A moment bootstrap for the Hubbard model on the honeycomb lattice at n = 5/6

Spin-½ electrons move on an infinite two-dimensional lattice with sites A and B in each cell. Each cell's bonds, with the far end's cell offset in brackets, are A–B, B–A(1,0), B–A(0,1). Each site has three bonds.

  H = −Σ_bonds t T_ij + Σ_sites U d_i,

with T_ij = Σ_σ (c†_iσ c_jσ + h.c.), n_i = n_i↑ + n_i↓ and d_i = n_i↑ n_i↓. Here t = 1 and U = 16. There are n = 5/6 electrons per site, or 5/3 per cell, and e is the ground-state energy per site. Which families of operators raise the lower bound on e most?

Bounds on e are rounded outwards (lower ones down, upper ones up). Gaps and percentages come from the rounded bounds.

For any operators O_a, the matrix ⟨O_a† O_b⟩ is positive semidefinite. The expectation values (moments) of a ground state averaged over the symmetries of H obey this. So the least energy of all symmetric moments that do, and that have the given density, is a lower bound, which a sum of squares certifies. Sites are named by position, so B10 is site B of cell (1,0). The equation of motion
  [c↑(A11), H] = −[c↑(B01) + c↑(B10) + c↑(B11)] + 16 n↓(A11) c↑(A11)
suggests which O to try.

Positive density matrices on single bonds, kept throughout, give e ≥ −1.1667. At that optimum the amplitudes g = ⟨c†_i↑ c_j↑⟩ around a site have Σg² = 3 × 0.2833² ≈ 0.241, within Pauli's limit ⟨n↑⟩(1 − ⟨n↑⟩) = 0.417 × 0.583 ≈ 0.243. Operators are taken from windows: those of radius 0 to 4, counted in bonds, around the site A00 hold 1, 4, 10, 19 and 31 sites. Taking as O every c_i and c†_i in the largest window gives −1.1423. That optimum has Σg² = 3 × 0.2496² ≈ 0.187. The site is empty, spin up, spin down or doubly occupied with probabilities 0.189, 0.3945, 0.3945 and 0.022, for which Cauchy–Schwarz allows 0.3945(√0.189 + √0.022)² ≈ 0.134, so no state has these moments. Adding b_iσ = (2n_i,−σ − 1)c_iσ gives −0.7752. With windows of radius 0, 1, 2, 3 and 4 this bound is −1.1667, −0.8134, −0.7804, −0.7760 and −0.7752.

Upper bounds come from trial states. Uncorrelated sites, filled at random so as to minimize just the on-site terms, have energy 0. A Hartree–Fock state in a doubled cell (local spins up to 0.49, a net spin of 0.17 per site, densities that differ by up to 0.32 on equivalent sites) gives e ≤ −0.4169. Separate strips holding 11/12 of the bonds, in matrix-product states of bond dimension 120, give e ≤ −0.5247. A gap is the distance from a lower bound to −0.5247, relative to the energy 0.5247 gained over the uncorrelated sites.

Each round now tries every remaining family and keeps the best. One-site operators fill the window of radius 3, and the others that of radius 2, which has 9 bonds. Here a pair i, j is a bond; a triple i, j, k is any three connected sites; l is two bonds from i; ñ_i = n_i − 1; S is the spin. Adjoints and all spin components are included. The 4-site ρ is the density matrix of the sites A00 B00 A01 A10. A ground state also has ⟨[H, O]⟩ = 0, which is tried for number-conserving O of low degree whose equation needs no new moments. Trials above a size limit were skipped. Each entry is the rise of the rounded lower bound, in percent of the distance 0.2505 from −0.7752 to the upper bound, and 0 stands for anything under 0.05.
family | new moments at first | round 1 | round 2 | round 3 | round 4 | round 5 | round 6
{n_i, n_i², S_i, c†_i c_j} | 95 | 0.7 | 0 | 0 | 0 | 0 | 0
{c_i c_i, c_i c_j} | 32 | 0 | 0 | 0 | 0 | 0 | 0
ñ_i c_j | 75 | 2.9 | 4.0 | 2.2 | 2.0 | kept | kept
S_i c_j | 90 | 17.8 | kept | kept | kept | kept | kept
c†_i c_j c_j | 75 | 0.4 | 1.9 | 0.2 | 0.4 | 2.9 | kept
S_i S_j | 17 | 0.8 | 0 | 0 | 0 | 0 | 0
c†_i c_j c_k | 537 | 4.6 | 4.0 | 3.2 | 1.2 | not tried | not tried
ñ_i ñ_j c_k | 289 | 0 | 0 | 0.5 | 0.7 | 0.6 | 0.2
S_i c_l | 186 | 2.3 | 7.0 | 5.5 | kept | kept | kept
4-site ρ | 195 | 16.6 | 7.3 | kept | kept | kept | kept
⟨[H, O]⟩ = 0 | 0 | 0 | 0 | 0 | 0 | 0 | 0.1
Once S_i c_j is in, the gain from S_i c_l grows from 2.3% to 7.0%. Once ñ_i c_j is in, the gain from c†_i c_j c_j grows from 0.4% to 2.9%.

In the ladder each row adds to those above it. The last columns are some uncertified means at one optimum. Sums and limits use their unrounded values.
added | moments | largest matrix | seconds for this solve alone | lower bound | gap | d_i | T_ij | S_i·S_j | Σg² | its Cauchy–Schwarz limit
bonds only | 10 | 4 | <0.1 | −1.1667 | 122% | 0.033 | 1.133 | −0.450 | 0.241 | 0.152
c_i | 27 | 31 | <0.1 | −1.1423 | 118% | 0.022 | 0.999 | −0.467 | 0.187 | 0.134
b_i | 65 | 62 | <0.1 | −0.7752 | 48% | 0.014 | 0.665 | −0.471 | 0.083 | 0.119
S_i c_j | 155 | 80 | 0.1 | −0.7307 | 39% | 0.010 | 0.593 | −0.236 | 0.066 | 0.110
4-site ρ | 342 | 80 | 0.4 | −0.7124 | 36% | 0.012 | 0.599 | −0.214 | 0.067 | 0.114
S_i c_l | 584 | 110 | 1 | −0.6987 | 33% | 0.011 | 0.581 | −0.207 | 0.063 | 0.112
ñ_i c_j | 711 | 128 | 2 | −0.6936 | 32% | 0.011 | 0.577 | −0.208 | 0.063 | 0.112
c†_i c_j c_j | 857 | 146 | 2 | −0.6863 | 31% | 0.011 | 0.575 | −0.215 | 0.062 | 0.112
ñ_i ñ_j c_k | 1303 | 182 | 7 | −0.6859 | 31% | 0.011 | 0.574 | −0.215 | 0.062 | 0.112
A spin with three neighbours has Σ_j S_i·S_j ≥ −1.25. In the row 'b_i', a site holds a spin with probability 0.805, which allows −1.006, yet the sum is −1.412. The later rows respect this to 0.01.

From the bound −0.6859 after round 6, leaving out c_i costs 0.0447; b_i costs 0.0295; S_i c_j costs 0.0214; S_i c_l costs 0.0105; ñ_i c_j costs 0.0101; 4-site ρ costs 0.0091; c†_i c_j c_j costs 0.0062; ñ_i ñ_j c_k costs 0.0004.

The gap 0.1612 of the best bound splits among the terms of H by the difference of their uncertified means:
term | coefficient per site | mean in the bound | in the best trial state | part of the gap
d_i | 16 | 0.01099 | 0.00835 | −0.042
T_ij | −1.5 | 0.57445 | 0.43884 | 0.203

Result: −0.6859 ≤ e ≤ −0.5247, a gap of 31%. The best mean-field energy found, −0.4169, is too high by 0.1078 to 0.2690.